Weighted clusters for the spin-1 Heisenberg model with single-ion anisotropy on a four-coordinated hexagonal net, J = (1, 0.8), Δ = 1, D = −0.5

Spins 1 sit on an infinite four-coordinated hexagonal net. Its 3D cell has three sites (A1 to A3), and A3(0,0,−1) is A3 shifted by (0,0,−1) cells. Each cell's six bonds form two symmetry classes:
class 1, J₁ = 1: A1–A2, A1–A3(0,0,−1), A2–A3 (making chains)
class 2, J₂ = 0.8: A1–A1(1,1,0), A2–A2(1,0,0), A3–A3(0,1,0) (making chains)
H = Σ J (SˣᵢSˣⱼ + SʸᵢSʸⱼ + Δ SᶻᵢSᶻⱼ) + D Σ (Sᶻᵢ)² counts each bond once, with Δ = 1, D = −0.5 and ħ = 1. Bound the ground-state energy per site, e.

Bounds are rounded outwards (lower ones down, upper ones up). Gaps and percentages come from the printed numbers.

Let t₁, t₂ be the means of ⟨SˣSˣ + SʸSʸ⟩ over each class, z₁, z₂ those of ⟨SᶻSᶻ⟩ over each class and q that of ⟨(Sᶻ)²⟩ over the sites. Then e = t₁ + 0.8 t₂ + z₁ + 0.8 z₂ − 0.5 q. One bond splits by its total Sᶻ, with levels −2, 1, −1, −1, 1, 1 in class 1; −1.6, 0.8, −0.8, −0.8, 0.8, 0.8 in class 2. (Sᶻ)² is 0 or 1. Term by term, e ≥ −2 − 1.6 − 0.5 = −4.1000.

Any state bounds e from above. These repeat a unit along the given cell vectors, perhaps with commuting or disjoint gates on top, so that interval arithmetic can evaluate them on the infinite lattice.
optimized unit | repeated by | e ≤
twelve unentangled spins | (2,0,0) (1,0,−1) (0,2,0) | −1.8912
one 10-site, one 8-site and one 6-site cluster | (2,0,0) (1,2,1) (1,2,−1) | −2.0329
one 10-site, one 8-site and one 6-site cluster joined by six 3-site and three 2-site gates | (2,0,0) (1,2,1) (1,2,−1) | −2.1028

For Anderson's cluster bound, spread one cell's total couplings, 3 for t₁, 2.4 for t₂, 3 for z₁, 2.4 for z₂ and −1.5 for q, over the matching terms in a cluster, to make an operator W. Averaged over its symmetry copies, ⟨W⟩ = 3e in the ground state, so e ≥ λ/3 for its lowest eigenvalue λ. The weights can be tuned, and other terms added with weights that cancel over equivalent places, since neither changes that average. These are five of 21 clusters tried with tuned weights, each the best trade-off of bound and simplicity in its size range, except III, picked as a weaker contrast:
I, a class-2 bond with two of its six neighbours: A1, A1(1,1,0), A2, A3(0,0,−1)
II, A1 with its four neighbours: A1, A2, A3(0,0,−1), A1(1,1,0), A1(−1,−1,0)
III, a class-2 bond with four of its six neighbours: A1, A1(1,1,0), A2, A3(0,0,−1), A2(1,1,0), A3(1,1,−1)
IV, A1 with its four neighbours and two further sites: A1, A2, A3(0,0,−1), A1(1,1,0), A1(−1,−1,0), A3, A2(0,0,−1)
V, A1 with its four neighbours and four further sites: A1, A2, A3(0,0,−1), A1(1,1,0), A1(−1,−1,0), A2(1,1,0), A2(−1,−1,0), A3(1,1,−1), A3(−1,−1,−1)

The table has certified lower bounds on e, with the number of free weights in brackets. The gap is from a row's best bound to the best trial state's energy, relative to 1.7695, that state's depth below the infinite-temperature energy −1/3.
cluster | sites | bonds by class | equal weights | tuned weights | added pair terms | added three-site terms | gap | seconds
I | 4 | 2+1 | −2.8656 | −2.7964 (2) | none free | none free | 39% | 0.1
II | 5 | 2+2 | −2.7147 | −2.6364 (2) | none free | none free | 30% | 0.5
III | 6 | 4+1 | −2.8268 | −2.7897 (1) | none free | none free | 39% | 0.6
IV | 7 | 4+2 | −2.8376 | −2.6350 (5) | −2.6290 (9) | −2.6281 (23) | 30% | 2
V | 9 | 6+2 | −2.7074 | −2.6247 (5) | −2.6083 (12) | not run | 29% | 5
On V, tuned weights close 14% of the gap from −2.7074 and added pair terms 2.7%. The 5 sites of II beat the 6 of III by 0.1533.

Number the sites of II from 1 to 5. Each row's terms share its weight evenly.
for | terms | equal weight | mean in a ground state of that W | tuned weight
t₁ | 1–2, 1–3 | 3 | −0.497 | 3
t₂ | 1–4, 1–5 | 2.4 | −0.402 | 2.4
z₁ | 1–2, 1–3 | 3 | −0.799 | 3
z₂ | 1–4, 1–5 | 2.4 | −0.794 | 2.4
q | 1 | −0.3 | 0.831 | −2.7
q | 2, 3 | −0.6 | 0.938 | 0.6
q | 4, 5 | −0.6 | 0.959 | 0.6
Equal weights let q be 0.831 on site 1 but 0.959 on the equivalent site 4. Tuning gives these two terms the weights −2.7 and 0.30, and both means become 0.830 in a mixture of the tuned W's lowest states. For total Sᶻ = 1, 2, 3, 4, 5, W's lowest levels are −7.9052, −7.9069, −7.9100, −1.0579, 3.9000, and no other sector goes below the least of them. With these rounded weights, interval Cholesky factorization proves W ≥ −7.9100, so e ≥ −2.6367. The table's −2.6364 comes from a separate certificate, with the weights tuned to seven decimals.

The best lower bound is the table's entry for V with added pair terms, whose certificate isn't printed. So −2.6083 ≤ e ≤ −2.1028, which is 0.2116 to 0.7171 below the unentangled state's −1.8912. Diagonalizing 9 sites with periods (1,2,0) (1,1,−1) (1,−1,0) gives an uncertified −2.1614.
uncertified mean | optimum of cluster V | best trial state | difference × coefficient in e
t₁ | −0.5335 | −0.5428 | −0.0093
t₂ | −0.4919 | −0.3534 | 0.1108
z₁ | −0.7147 | −0.5678 | 0.1469
z₂ | −0.6851 | −0.3932 | 0.2335
q | 0.8368 | 0.7899 | 0.0235
The last column adds up to 0.5054, which differs from cluster V's gap of 0.5055 owing to rounding.

Retuning cluster IV, without added terms, at other values of D gives these bounds, beside some of its uncertified means:
D | e ≥ | q
−1.1 | −3.1590 | 0.91
−0.9 | −2.9796 | 0.89
−0.7 | −2.8044 | 0.86
−0.3 | −2.4734 | 0.78
−0.1 | −2.3232 | 0.71
0.3 | −2.0791 | 0.53
Used as a trial state at another D, the original ground state has energy e + (q)(D + 0.5), which can't be below that row's bound. Since e ≤ −2.1028, D = 0.3 gives q ≥ (−2.0791 + 2.1028)/0.8 ≥ 0.029.